Three different atoms in a one-dimensional trap

Atoms A, B and C of masses 1, 6 and 6 move on a continuous line, each in a harmonic trap with ħ = ω = 1. Pairs repel by gδ(x − x′), with g(AB) = 5, g(AC) = 10 and g(BC) = 0.5. E is the lowest level of even parity of the internal motion, without the centre of mass's ½.

Bounds are rounded outwards (lower ones down, upper ones up). Gaps come from the printed numbers.

In mass-scaled coordinates this is a plane oscillator, where a pair of reduced mass μ makes a δ line of strength γ = g√μ: 5√(6/7) = 4.6291 for AB, 10√(6/7) = 9.2582 for AC and 0.5√3 = 0.86603 for BC. Each ordering fills a wedge of angle φ, with cos²φ = (6/7) × (6/7)/1² = 36/49 (31.00°) for BAC, cos²φ = (6/7) × 3/6² = 1/14 (74.50°) for ABC and cos²φ = (6/7) × 3/6² = 1/14 (74.50°) for ACB. Free levels are 1, 3, 3, 3, 5, 5, 5, 5, …, and hard cores on all three pairs give 1 + 180°/74.50° in ABC, so 1 ≤ E ≤ 3.417.

In the free state with (0, 0) quanta along and across AB, √π V = 4.6291 + 9.2582 + 0.86603 ≈ 14.753, so first order estimates 1 + 14.753/√π = 9.323, beyond even the hard-core value.

Weinstein weakens each line by letting it act on only n Hermite modes. With G their free resolvent, each negative eigenvalue of 1/γ + G(ε) is a level lifted above ε. Take ε = 2.24 and the mode exp(−x²/2), which leaves 1.74 for the motion across. On one line G = Γ(−0.62)/2Γ(−0.12) = 0.2085. Between lines √π G = Σⱼ C(2j, j) 4⁻ʲ cos²ʲφ/(2j + 1 − ε):
AB and AC: −1/1.24 + (18/49)/0.76 + (486/2401)/2.76 + 0.124/4.76 + 0.0797/6.76 + …, so the whole series gives G = −0.1115
AB and BC: −1/1.24 + (1/28)/0.76 + (3/1568)/2.76 + 0.000114/4.76 + 7.12×10⁻⁶/6.76 + …, so G = −0.4281
AC and BC: −1/1.24 + (1/28)/0.76 + (3/1568)/2.76 + 0.000114/4.76 + 7.12×10⁻⁶/6.76 + …, so G = −0.4281.
On AB, AC and BC, 1/γ + G = [[0.2160 + 0.2085, −0.1115, −0.4281], [−0.1115, 0.1080 + 0.2085, −0.4281], [−0.4281, −0.4281, 1.1547 + 0.2085]], with eigenvalues −0.013, 0.487 and 1.63. Of one free level under 2.24, none can stay, so E ≥ 2.24. At 2.29, [[0.471, −0.074, −0.409], [−0.074, 0.363, −0.409], [−0.409, −0.409, 1.409]] lifts zero of one, too few.

Rayleigh–Ritz with polynomials in each wedge's polar coordinates gives upper bounds. Gaps are relative to the shift from 1, about 1.51.
n | trial functions | lower | upper | gap | time
1 | 7 | 2.24 | 2.59 | 23% | 0.12 s
2 | 19 | 2.485 | 2.512 | 1.8% | 0.13 s
4 | 61 | 2.5054 | 2.5100 | 0.30% | 0.16 s
8 | 127 | 2.5087 | 2.5099 | 0.079% | 0.28 s
16 | 271 | 2.50953 | 2.50987 | 0.023% | 0.67 s
32 | 433 | 2.50975 | 2.50987 | 0.0079% | 1.7 s
So 2.50975 ≤ E ≤ 2.50987. Eight modes give 2.204 without AB (whose trial ⟨V⟩ is 0.061), 2.109 without AC (whose trial ⟨V⟩ is 0.045) and 2.106 without BC (whose trial ⟨V⟩ is 0.292).

The same methods enclose the other low levels of this symmetry.
level | free | bounds (lower at n = 8) | all cores hard
second | 3 | [3.324476, 3.324491] | 1 + 180°/74.50° ≈ 3.416 in ACB
third | 3 | [4.4237, 4.4270] | 3 + 180°/74.50° ≈ 5.416 in ABC
fourth | 3 | [4.750014, 4.750052] | 3 + 180°/74.50° ≈ 5.416 in ACB
fifth | 5 | [5.309530, 5.309589] | 1 + 360°/74.50° ≈ 5.832 in ABC
sixth | 5 | [5.684410, 5.684413] | 1 + 360°/74.50° ≈ 5.832 in ACB

Scaling all couplings:
g(AB), g(AC), g(BC) | lower at n = 16 | upper
0.5, 1, 0.05 | 1.582508 | 1.582546
2.5, 5, 0.25 | 2.23937 | 2.23964
10, 20, 1 | 2.78749 | 2.78781
50, 100, 5 | 3.24713 | 3.24726